Two-electron density-matrix bounds for HSiP⁺ with P–Si–H at 135°, (5e, 5o)

The model geometry is linear, with these bond lengths in Å: Si–P 2.03; Si–H 1.49. From there the angle P–Si–H is set to 135°. H is the Coulomb Hamiltonian of 5 electrons in the 5 natural orbitals of a ²A′ CASSCF/def2-SVP solution, with 12 inner orbitals (10 a′, 2 a″) kept full. This finite model is defined by its integrals in double precision, and its lower bounds say nothing about the continuum.

Orbitals (Cs labels; main atomic weights):
1 (a′): mixed; P 3p 43%, Si 3s 22%, P 3s 20%
2 (a″): π(Si–P); P 3p 62%, Si 3p 37%
3 (a′): in-plane π(Si–P); P 3p 71%, Si 3p 24%
4 (a″): π*(Si–P); Si 3p 59%, P 3p 38%
5 (a′): in-plane π*(Si–P); P 3p 48%, Si 3p 29%

The determinant Φ with occupations |22100⟩ and unpaired spins up lies at −629.6508 hartree. E is H's lowest doublet eigenvalue, in millihartree (mEh) from there, and −E will be called the correlation energy. How closely does each positivity condition bound E, and what does it forbid?

Energy bounds are rounded outwards (lower ones down, upper ones up). The gaps and percentages that follow come from the printed numbers, and are rounded down where marked ≥.

⟨H⟩ is linear in the one- and two-electron density matrices (the moments), so its minimum under conditions that every state obeys is a lower bound, here certified in interval arithmetic. The minimizing moments are called the optimum. With annihilators a, occupations n = a†a and their total N, ⟨B†B⟩ ≥ 0 for any linear combination B of monomials aa (D), a†a† (Q) or a†a (G). For aaa (T1) or a†aa (T2), the three-electron terms cancel in ⟨B†B + BB†⟩ ≥ 0. With S_z = S = 1/2, the sum rules are ⟨X(N↑ − 3)⟩ = ⟨X(N↓ − 2)⟩ = ⟨XS₊⟩ = 0 for X = 1 or a†a. They fix 3 ↑↑, 6 ↑↓ and 1 ↓↓ electron pairs, and 1, 6 and 3 hole pairs. The 249 distinct moments fill blocks of these sizes.
operators | A′ | A″
D, Q, ΔS_z = 0 | 13 | 12
D, Q, ΔS_z = ±1 | 4 | 6
G, ΔS_z = 0 | 26 | 24
G, ΔS_z = ±1 | 13 | 12
T1, ΔS_z = ±1/2 | 24 | 26
T1, ΔS_z = ±3/2 | 4 | 6
T2, ΔS_z = ±1/2 | 87 | 88
T2, ΔS_z = ±3/2 | 24 | 26

H couples Φ by V = 92 mEh to a function with occupations |20120⟩ that lies Δ = 412 above it, so those two alone reach about Δ/2 − √(V² + Δ²/4) = −20. Full CI (39 ²A′ functions) gives a state Ψ with the leading weights |22100⟩ 0.903, |20120⟩ 0.026, |11111⟩ 0.021, |02102⟩ 0.019, |21011⟩ 0.0073, |12002⟩ 0.0055 and occupations 1.912, 1.905, 0.992, 0.100, 0.091. Ψ proves E ≤ −59.910 and is numerically exact, so a lower bound's gap to that is its own slack. Among cheaper upper bounds, CISD (24 functions) gives −56.5 and CISDT (36 functions) gives −57.5, with excitations counted by orbital occupations.

In the ladder, Pauli caps each spin orbital at one electron. An eigenvalue is the least value of a condition's mean square over B with coefficients of norm 1, and the last column has those below −10⁻⁵ of the next two conditions, at each optimum.
conditions | E ≥ | gap | gap over −E | seconds | eigenvalues
D | −442 | 382.09 | 638% | 0.03 | Q −1.5, G −3.8
D+Pauli | −374 | 314.09 | 524% | 0.03 | Q −0.70, G −2.0
DQ | −200.9 | 140.99 | 235% | 0.04 | G −0.64, T1 −0.31
DG | −67.80 | 7.89 | 13% | 0.06 | Q −0.034, T1 −0.031
DQG | −65.59 | 5.68 | 9.5% | 0.08 | T1 −0.016, T2 −0.025
DQG+T1 | −61.610 | 1.700 | 2.8% | 0.1 | T2 −0.0032
DQG+T2 | −60.513 | 0.603 | 1.0% | 0.6 | T1 −0.00025
DQG+T1+T2 | −60.497 | 0.587 | 0.98% | 0.6 | –

D alone lets orbital 1 [mixed] hold 2.48 electrons, and Pauli closes 18% of the D gap.

The D+Pauli optimum violates Q, for example on orbitals 2 [π(Si–P)] and 4 [π*(Si–P)]. For B = a†₂↑a†₄↑, B†B = (1−n₂↑)(1−n₄↑) = 1 − n₂↑ − n₄↑ + n₂↑n₄↑ has the mean 0.004 in Ψ, but −0.282 in that optimum. In all, Q closes 55% of the D+Pauli gap. Imposing this inequality alone gains next to nothing. All of Q on these 2 orbitals gains next to nothing.

The DQ optimum violates G, for example on orbitals 1 [mixed], 2 [π(Si–P)], 4 [π*(Si–P)] and 5 [in-plane π*(Si–P)]. Take B₁ = a†₄↓a₂↓, B₂ = a†₂↑a₄↑ and B₃ = a†₁↓a₅↓.
rounded mean of | Ψ | DQ
B₁†B₁ = n₂↓(1−n₄↓) = n₂↓ − n₂↓n₄↓ | 0.943 | 0.827
B₂†B₂ = (1−n₂↑)n₄↑ = n₄↑ − n₂↑n₄↑ | 0.041 | 0.156
B₃†B₃ = (1−n₁↓)n₅↓ = n₅↓ − n₁↓n₅↓ | 0.035 | 0.137
B₁†B₂ = a†₂↓a₄↓a†₂↑a₄↑ = a†₂↑a†₂↓a₄↓a₄↑ | −0.163 | −0.374
B₁†B₃ = a†₂↓a₄↓a†₁↓a₅↓ = −a†₁↓a†₂↓a₅↓a₄↓ | −0.035 | −0.321
B₂†B₃ = a†₄↑a₂↑a†₁↓a₅↓ = −a†₁↓a†₄↑a₅↓a₂↑ | 0.014 | 0.000
For B = B₁ + B₂ + B₃, the last column gives ⟨B†B⟩ = 0.827 + 0.156 + 0.137 − 2×0.374 − 2×0.321 + 2×0.000 = −0.270, against 0.651 in Ψ. In all, G closes 96% of the DQ gap. Imposing this 3×3 block alone gives E ≥ −193.7, or 5.3% of the gain from G. All of G on these 4 orbitals gives E ≥ −128.4, or 54% of that gain.

The DG optimum violates Q, for example on orbitals 1 [mixed], 2 [π(Si–P)] and 4 [π*(Si–P)]. Take B₁ = a†₄↑a†₄↓, B₂ = a†₁↑a†₁↓ and B₃ = a†₂↑a†₂↓.
rounded mean of | Ψ | DG
B₁†B₁ = (1−n₄↑)(1−n₄↓) = 1 − n₄↑ − n₄↓ + n₄↑n₄↓ | 0.933 | 0.933
B₂†B₂ = (1−n₁↑)(1−n₁↓) = 1 − n₁↑ − n₁↓ + n₁↑n₁↓ | 0.027 | 0.032
B₃†B₃ = (1−n₂↑)(1−n₂↓) = 1 − n₂↑ − n₂↓ + n₂↑n₂↓ | 0.031 | 0.032
B₁†B₂ = a₄↓a₄↑a†₁↑a†₁↓ = a†₁↑a†₁↓a₄↓a₄↑ | −0.061 | −0.107
B₁†B₃ = a₄↓a₄↑a†₂↑a†₂↓ = a†₂↑a†₂↓a₄↓a₄↑ | −0.163 | −0.179
B₂†B₃ = a₁↓a₁↑a†₂↑a†₂↓ = a†₂↑a†₂↓a₁↓a₁↑ | 0.015 | −0.002
For B = B₁ + 2B₂ + 3B₃, the last column gives ⟨B†B⟩ = 0.933 + 4×0.032 + 9×0.032 − 4×0.107 − 6×0.179 − 12×0.002 = −0.177, against 0.278 in Ψ. In all, Q closes 28% of the DG gap. Imposing this 3×3 block alone gives E ≥ −67.53, or 12% of the gain from Q. All of Q on these 3 orbitals gives E ≥ −67.51, or 13% of that gain.

The DQG optimum violates T1, for example on orbitals 1 [mixed], 2 [π(Si–P)], 4 [π*(Si–P)] and 5 [in-plane π*(Si–P)]. Take B₁ = a₅↓a₅↑a₂↑ and B₂ = a₅↑a₄↑a₁↓ (braces are anticommutators).
rounded mean of | Ψ | DQG
{B₁†, B₁} = n₂↑n₅↑n₅↓ + (1−n₂↑)(1−n₅↑)(1−n₅↓) = 1 − n₂↑ − n₅↑ − n₅↓ + n₂↑n₅↑ + n₂↑n₅↓ + n₅↑n₅↓ | 0.053 | 0.062
{B₂†, B₂} = n₁↓n₄↑n₅↑ + (1−n₁↓)(1−n₄↑)(1−n₅↑) | 0.005 | −0.002
{B₁†, B₂} = −[n₅↑ + (1−n₅↑)]a†₂↑a†₅↓a₄↑a₁↓ = −a†₂↑a†₅↓a₄↑a₁↓ | 0.014 | 0.019
The last column's −0.002 for B₂ is already impossible, and the cross term makes it worse. For B = B₁ − 2B₂, ⟨B†B + BB†⟩ = 0.062 − 4×0.002 − 4×0.019 = −0.022, against 0.017 in Ψ. In all, T1 closes 70% of the DQG gap. Imposing this 2×2 block alone gives E ≥ −65.45, or 3.5% of the gain from T1. All of T1 on these 4 orbitals gives E ≥ −64.27, or 33% of that gain.

The DQG optimum violates T2, for example on orbitals 1 [mixed], 2 [π(Si–P)], 4 [π*(Si–P)] and 5 [in-plane π*(Si–P)]. Take B₁ = a†₄↑a₄↓a₁↓ and B₂ = a†₅↑a₄↓a₂↓.
rounded mean of | Ψ | DQG
{B₁†, B₁} = n₁↓(1−n₄↑)n₄↓ + (1−n₁↓)n₄↑(1−n₄↓) = n₄↑ − n₁↓n₄↑ + n₁↓n₄↓ − n₄↑n₄↓ | 0.022 | 0.025
{B₂†, B₂} = n₂↓n₄↓(1−n₅↑) + (1−n₂↓)(1−n₄↓)n₅↑ | 0.005 | −0.001
{B₁†, B₂} = −[n₄↓ + (1−n₄↓)]a†₁↓a†₅↑a₄↑a₂↓ = −a†₁↓a†₅↑a₄↑a₂↓ | 0.009 | 0.012
The last column's −0.001 for B₂ is already impossible, and the cross term makes it worse. For B = B₁ − 2B₂, ⟨B†B + BB†⟩ = 0.025 − 4×0.001 − 4×0.012 = −0.027, against 0.006 in Ψ. In all, T2 closes 89% of the DQG gap. Imposing this 2×2 block alone gives E ≥ −65.53, or 1.2% of the gain from T2. All of T2 on these 4 orbitals gives E ≥ −63.44, or 42% of that gain.

The DQG+T1 optimum violates T2, for example on orbitals 2 [π(Si–P)], 4 [π*(Si–P)] and 5 [in-plane π*(Si–P)]. Take B₁ = a†₂↓a₅↑a₄↑, B₂ = a†₄↓a₅↑a₂↑, B₃ = a†₂↓a₅↑a₂↑ and B₄ = a†₄↓a₅↑a₄↑.
rounded mean of | Ψ | DQG+T1
{B₁†, B₁} = (1−n₂↓)n₄↑n₅↑ + n₂↓(1−n₄↑)(1−n₅↑) = n₂↓ − n₂↓n₄↑ − n₂↓n₅↑ + n₄↑n₅↑ | 0.90643 | 0.88822
{B₂†, B₂} = n₂↑(1−n₄↓)n₅↑ + (1−n₂↑)n₄↓(1−n₅↑) | 0.05498 | 0.05866
{B₃†, B₃} = n₂↑(1−n₂↓)n₅↑ + (1−n₂↑)n₂↓(1−n₅↑) | 0.02088 | 0.02420
{B₄†, B₄} = n₄↑(1−n₄↓)n₅↑ + (1−n₄↑)n₄↓(1−n₅↑) | 0.00502 | 0.00549
{B₁†, B₂} = −[n₅↑ + (1−n₅↑)]a†₄↑a†₄↓a₂↓a₂↑ = −a†₄↑a†₄↓a₂↓a₂↑ | 0.16252 | 0.16473
{B₁†, B₃} = [(1−n₂↓)n₅↑ − n₂↓(1−n₅↑)]a†₄↑a₂↑ = −(n₂↓ − n₅↑)a†₄↑a₂↑ | −0.01150 | −0.01219
{B₁†, B₄} = −[n₄↑n₅↑ − (1−n₄↑)(1−n₅↑)]a†₄↓a₂↓ = (1 − n₄↑ − n₅↑)a†₄↓a₂↓ | −0.02009 | −0.02307
{B₂†, B₃} = −[n₂↑n₅↑ − (1−n₂↑)(1−n₅↑)]a†₂↓a₄↓ = (1 − n₂↑ − n₅↑)a†₂↓a₄↓ | −0.00347 | −0.00368
{B₂†, B₄} = [(1−n₄↓)n₅↑ − n₄↓(1−n₅↑)]a†₂↑a₄↑ = −(n₄↓ − n₅↑)a†₂↑a₄↑ | −0.00018 | −0.00052
{B₃†, B₄} = [n₅↑ + (1−n₅↑)]a†₂↑a†₄↓a₄↑a₂↓ = a†₂↑a†₄↓a₄↑a₂↓ | −0.00892 | −0.01061
For B = B₁ − 2B₂ + 7B₃ + 15B₄, the last column gives ⟨B†B + BB†⟩ = 0.88822 + 4×0.05866 + 49×0.02420 + 225×0.00549 − 4×0.16473 − 14×0.01219 − 30×0.02307 + 28×0.00368 + 60×0.00052 − 210×0.01061 = −0.07163, against 0.09995 in Ψ. In all, T2 closes 65% of the DQG+T1 gap. Imposing this 4×4 block alone gives E ≥ −61.604, or 0.5% of the gain from T2. All of T2 on these 3 orbitals gives E ≥ −61.604, or 0.5% of that gain.

The optima's moments, here and above, are uncertified. In this selection, n with no arrow counts both spins, and S is an orbital's spin.
rounded mean of | Ψ | DQG+T1+T2 | DQG+T1 | DQG | DQ
n₁ | 1.912 | 1.910 | 1.908 | 1.901 | 1.695
n₂ | 1.905 | 1.896 | 1.887 | 1.823 | 1.671
n₃ | 0.992 | 0.997 | 1.003 | 1.054 | 1.004
n₄ | 0.100 | 0.103 | 0.105 | 0.112 | 0.325
n₅ | 0.091 | 0.094 | 0.098 | 0.110 | 0.305
a†₄↑a†₄↓a₂↓a₂↑ | −0.163 | −0.164 | −0.165 | −0.167 | −0.374
a†₅↑a†₅↓a₁↓a₁↑ | −0.137 | −0.138 | −0.142 | −0.154 | −0.301
a†₄↑a†₄↓a₁↓a₁↑ | −0.061 | −0.059 | −0.064 | −0.093 | −0.112
S₄·S₅ | −0.015 | −0.016 | −0.016 | −0.014 | 0.009
S₁·S₂ | −0.014 | −0.014 | −0.014 | −0.013 | 0.018

So −60.497 ≤ E ≤ −59.910. CISD provably holds at least 56.5/65.59 ≥ 86.1% of the correlation energy by DQG, and 56.5/60.497 ≥ 93.3% by DQG+T1+T2.